Consistent marginals for a spin-½ chain with XIX, XXZ and ZXX terms

Each site n ∈ ℤ has a spin ½, with Pauli matrices Xₙ, Yₙ, Zₙ, and

H = Σₙ [−XₙXₙ₊₂ − 0.5 (XₙXₙ₊₁Zₙ₊₂ + ZₙXₙ₊₁Xₙ₊₂)].

Bound the ground-state energy per site, e, by requiring a cluster's density matrix to look translation invariant.

Gaps and percentages come from the printed, rounded numbers, unless stated otherwise.

On sites 1…5, sharing each term equally among its copies gives

K = −(1/3) (X₁X₃ + X₂X₄ + X₃X₅) − (1/6) (X₁X₂Z₃ + X₂X₃Z₄ + X₃X₄Z₅ + Z₁X₂X₃ + Z₂X₃X₄ + Z₃X₄X₅),

whose translates add up to H. The sectors of K begin at −1.2595 for even parity of the number of steps down from all spins up and −1.2595 for odd. The lowest is a root of 27λ³ + 27λ² − 12λ − 4. So e ≥ −1.2595 (bounds are verified and rounded outwards). Averaged over translations, the true state has the same reduced density matrix (marginal) on sites 1…4 and on 2…5, and minimizing ⟨K⟩ under that condition raises the bound to −1.2110. To see what matters, each row below requires one more operator to have the same mean on all its copies in the cluster. Each was picked for its gain and simplicity, from up to 13 tried at that step.

operator | copies' means in the previous optimal density matrix | e ≥ | part of the full gain so far | lost if only this row is dropped (from unrounded values)
YₙYₙ₊₂ | 0.12, 0.81, 0.12 | −1.2214 | 79% | 7%
ZₙXₙ₊₁Zₙ₊₂Xₙ₊₃ | −0.04, −0.17 | −1.2182 | 85% | 1%
YₙYₙ₊₁Zₙ₊₃ | −0.07, 0.05 | −1.2178 | 86% | 1%
XₙXₙ₊₂ | 0.830, 0.852, 0.820 | −1.2172 | 87% | 6%
ZₙZₙ₊₂ | −0.056, −0.034, −0.055 | −1.2153 | 91% | 5%
ZₙZₙ₊₁ | 0.037, 0.068, 0.062, 0.035 | −1.2149 | 92% | 0.8%

The multipliers of these conditions add terms that cancel between translates. Rounded, they give the certificate

K′ = −0.415 X₁X₃ − 0.14 X₂X₄ − 0.445 X₃X₅ − 0.165 X₁X₂Z₃ − 0.17 X₂X₃Z₄ − 0.165 X₃X₄Z₅ − 0.165 Z₁X₂X₃ − 0.17 Z₂X₃X₄ − 0.165 Z₃X₄X₅ − 0.095 Y₁Y₃ + 0.22 Y₂Y₄ − 0.125 Y₃Y₅ + 0.035 Z₁X₂Z₃X₄ − 0.035 Z₂X₃Z₄X₅ − 0.01 Y₁Y₂Z₄ + 0.01 Y₂Y₃Z₅ − 0.095 Z₁Z₃ + 0.195 Z₂Z₄ − 0.1 Z₃Z₅ − 0.015 Z₁Z₂ + 0.015 Z₂Z₃ + 0.01 Z₃Z₄ − 0.01 Z₄Z₅.

The sectors of K′ begin at −1.2160 for even parity and −1.2160 for odd. So e ≥ −1.2160. The last row's −1.2149 uses the multipliers before rounding, and the full −1.2110 uses all the conditions, in separate certificates.

Matrix-product states of bond dimension χ give e ≤ −1.1980 (χ = 2) and −1.2012 (χ = 4 to 32). The best product state found has −1.1852, so the correlation energy is about 0.0160. The table's three lower bounds impose no condition, equal means for the terms of H, and equal marginals. The gap from the third to −1.2012 is given relative to the correlation energy.

cluster | states | no condition | terms of H | marginals | gap | time
1, 2, 3 | 8 | −1.415 | −1.415 | −1.415 | 13× | 0.3 s
1…4 | 16 | −1.367 | −1.367 | −1.367 | 10× | 0.01 s
1…5 | 32 | −1.2595 | −1.2173 | −1.2110 | 61% | 0.02 s
1…6 | 64 | −1.2106 | −1.2101 | −1.2072 | 38% | 0.04 s
1…7 | 128 | −1.214 | −1.2085 | −1.2072 | 38% | 0.3 s

Hence −1.2072 ≤ e ≤ −1.2012. The lower bound comes from the marginals on sites 1…7, by a separate certificate that is not printed. On sites 1…7, operators outside H close 18% of the gap left at −1.2085.

uncertified mean | optimum on 5 spins | on 7 | trial state
XₙXₙ₊₂ | 0.846 | 0.854 | 0.863
XₙXₙ₊₁Zₙ₊₂ | 0.365 | 0.354 | 0.338
ZₙXₙ₊₁Xₙ₊₂ | 0.365 | 0.354 | 0.338
YₙYₙ₊₂ | 0.136 | 0.125 | 0.070
ZₙXₙ₊₁Zₙ₊₂Xₙ₊₃ | −0.002 | 0.000 | 0.059
YₙYₙ₊₁Zₙ₊₃ | 0.014 | 0.000 | 0.019
ZₙZₙ₊₂ | −0.002 | 0.005 | 0.056
ZₙZₙ₊₁ | 0.059 | 0.073 | 0.063

The optimum has entropy 2.00 bits on sites 1…5 but 2.06 on 1…4, a drop that no translation-invariant state can have. On 1…7 the drop is 1.0 bits.

With coefficient g on O = ZₙXₙ₊₁Xₙ₊₂, equal marginals within sites 1…6 and freshly optimized trial states with χ ≤ 16 give:

g | e ≥ | e ≤ | product state | gap | ⟨O⟩ at the optimum | in the trial state
−0.25 | −1.1251 | −1.1223 | −1.1152 | 39% | 0.300 | 0.290
−0.5 | −1.2072 | −1.2012 | −1.1852 | 38% | 0.354 | 0.338
−0.75 | −1.301 | −1.290 | −1.262 | 39% | 0.391 | 0.372
−1 | −1.402 | −1.386 | −1.344 | 38% | 0.417 | 0.396
−1.5 | −1.619 | −1.593 | −1.516 | 34% | 0.449 | 0.427